Order of two Bloch levels at Γ in a base-centred orthorhombic lattice with space group Aea2

A particle in the infinite continuum has H = −∇² + V, with

V = −1.5 C₁ + C₂ − C₃
C₁ = cos x cos y cos z
C₂ = cos x cos y sin z
C₃ = sin 2x sin y sin z

The coordinates are the phases bᵢ·r of the conventional cell's reciprocal basis, so ∇² = ∂x² + 1.5∂y² + 0.5∂z², with energies in units of ħ²b₁²/2m. Reciprocal vectors G = (h, j, l) have integer entries with j + l even, and |G|² = h² + 1.5j² + 0.5l².

At Bloch vector k = (0, 0, 0), sector A is even under (x, y, z) → (−x, −y, z), and odd under (−x + π, y + π, z). Sector B is even under (−x + π, y + π, z), and odd under (−x, −y, z). Bound their lowest levels, E_A and E_B, and Δ = E_B − E_A.

Bounds are rounded outwards (lower ones down, upper ones up), and each term in a sum's upper bound is rounded up. Percentages, and bounds on Δ for this V, come from the printed numbers.

Term by term V ≥ −(1.5×1 + 1×1 + 1×1) = −3.5, and subdividing the cell proves V ≥ v = −1.81.

Sector A has symmetrized waves of kinetic energy 1, 2, 2, …, of which seven are needed.

function | kinetic energy t | mean square
f₁ = cos x | 1 | 1/2
f₂ = cos y cos z | 2 | 1/4
f₃ = cos y sin z | 2 | 1/4
f₄ = sin x sin y sin z | 3 | 1/8
f₅ = cos 2x cos y cos z | 6 | 1/8
f₆ = cos 2x cos y sin z | 6 | 1/8
f₇ = sin 3x sin y sin z | 11 | 1/8

C₁f₁ = (1/2) f₂ + (1/2) f₅
C₂f₁ = (1/2) f₃ + (1/2) f₆
C₃f₁ = (1/2) f₄ + (1/2) f₇
Vf₁ = −0.75 f₂ + 0.5 f₃ − 0.5 f₄ − 0.75 f₅ + 0.5 f₆ − 0.5 f₇

So f₁ has energy θ = 1, and squared couplings (after normalization) w₂ = 0.75²/2 = 0.28125, w₃ = 0.5²/2 = 0.125, w₄ = 0.5²/4 = 0.0625, w₅ = 0.75²/4 = 0.140625, w₆ = 0.5²/4 = 0.0625 and w₇ = 0.5²/4 = 0.0625. W = V − v is nonnegative with mean 1.81 in f₁, so Cauchy–Schwarz gives W ≥ |Wf₁⟩⟨Wf₁|/⟨f₁, Wf₁⟩ (Aronszajn). This rank-one term lifts the lowest level of −∇² + v from −0.81 to at least E, for any E between that and the next level, 0.19, at which Σ w/(t + v − E) ≤ 1.81²/(E + 0.81) − 1.81. At E = −0.01 the left side is 0.40625/0.2 + 0.0625/1.2 + 0.203125/4.2 + 0.0625/9.2 ≤ 2.032 + 0.053 + 0.049 + 0.007 = 2.141 and the right is at least 2.285, so E_A ≥ −0.01. V averages 0 in f₂, so f₁ + u f₂ has energy (1 − 0.75 u + u²)/(1 + 0.5 u²), and u = 0.61 gives E_A ≤ 0.78.

Sector B starts at t = 1, 3, 3, …, of which five are needed.

function | t | mean square
g₁ = sin x | 1 | 1/2
g₂ = cos x sin y sin z | 3 | 1/8
g₃ = sin 2x cos y sin z | 6 | 1/8
g₄ = sin 2x cos y cos z | 6 | 1/8
g₅ = cos 3x sin y sin z | 11 | 1/8

C₁g₁ = (1/2) g₄
C₂g₁ = (1/2) g₃
C₃g₁ = (1/2) g₂ − (1/2) g₅
Vg₁ = −0.5 g₂ + 0.5 g₃ − 0.75 g₄ + 0.5 g₅

Here θ = 1, and w₂ = 0.5²/4 = 0.0625, w₃ = 0.5²/4 = 0.0625, w₄ = 0.75²/4 = 0.140625 and w₅ = 0.5²/4 = 0.0625. Now W has mean 1.81, and E = 0.79 lies between −0.81 and 1.19. The sum is 0.0625/0.4 + 0.203125/3.4 + 0.0625/8.4 ≤ 0.157 + 0.060 + 0.008 = 0.225, against 1.81²/1.6 − 1.81 ≥ 0.237, so E_B ≥ 0.79. V averages 0 in g₂, so g₁ + u g₂ has energy (1 − 0.25 u + 0.75 u²)/(1 + 0.25 u²), and u = 0.25 gives E_B ≤ 0.97.

So far 0.01 ≤ Δ ≤ 0.98, which already puts A lower. Now let P project on a sector's n functions of least kinetic energy, listed above or not. Ritz's upper bound ignores the rest. Schur's lower bound keeps the couplings to them, but lowers V to −1.81 among them. Aronszajn's lowers W = V + 1.81 ≥ 0 to WP(PWP)⁻¹PW, and also bounds the second level, which Temple's inequality needs.

sector | n | Ritz (upper) | Schur | Aronszajn | Temple | (upper − best lower)/splitting | time
A | 1 | 1.00 | −0.19 | −0.01 | no bound | 316% | 4 ms
A | 3 | 0.69 | 0.49 | 0.52 | −0.27 | 53% | 4 ms
A | 7 | 0.653 | 0.582 | 0.587 | 0.381 | 21% | 4 ms
A | 19 | 0.6078 | 0.6001 | 0.6003 | 0.5518 | 2.3% | 6 ms
A | 45 | 0.601377 | 0.601326 | 0.601327 | 0.600589 | 0.016% | 10 ms
A | 109 | 0.60133156 | 0.60133079 | 0.60133079 | 0.60131247 | 0.00024% | 28 ms
B | 1 | 1.00 | 0.78 | 0.79 | −0.73 | 66% | 4 ms
B | 5 | 0.969 | 0.899 | 0.902 | 0.813 | 21% | 5 ms
B | 11 | 0.9290 | 0.9196 | 0.9198 | 0.8882 | 2.9% | 5 ms
B | 25 | 0.92160 | 0.92143 | 0.92144 | 0.92045 | 0.050% | 6 ms
B | 59 | 0.921473 | 0.921455 | 0.921455 | 0.921264 | 0.0056% | 12 ms
B | 131 | 0.92145684 | 0.92145682 | 0.92145682 | 0.92145658 | 6.2×10⁻⁶% | 36 ms

Hence 0.32012526 ≤ Δ ≤ 0.32012605, and A is lower. Among all the levels at this k (uncertified), E_A is band 2 and E_B is band 3.

First-order perturbation theory gives Δ = 0, missing the splitting. Second order gives 1 − 0.40625/1 − 0.0625/2 − 0.203125/5 − 0.0625/10 ≈ 0.51563 for A, which is provably too low, by about 27% of |Δ|. For B it gives 1 − 0.0625/2 − 0.203125/5 − 0.0625/10 ≈ 0.92188, which is provably too high, by about 0.13% of |Δ|.

By Hellmann–Feynman, ⟨C⟩ is a level's slope in that term's amplitude. Every term has mean 0 in f₁ and g₁. The means in the converged states are uncertified, and the last column is proved.

term | mean in state A | in state B | Δ without the term
C₁ | 0.29 | 0.04 | [0.112, 0.113]
C₂ | −0.20 | −0.03 | [0.230, 0.231]
C₃ | 0.05 | 0.07 | [0.333, 0.334]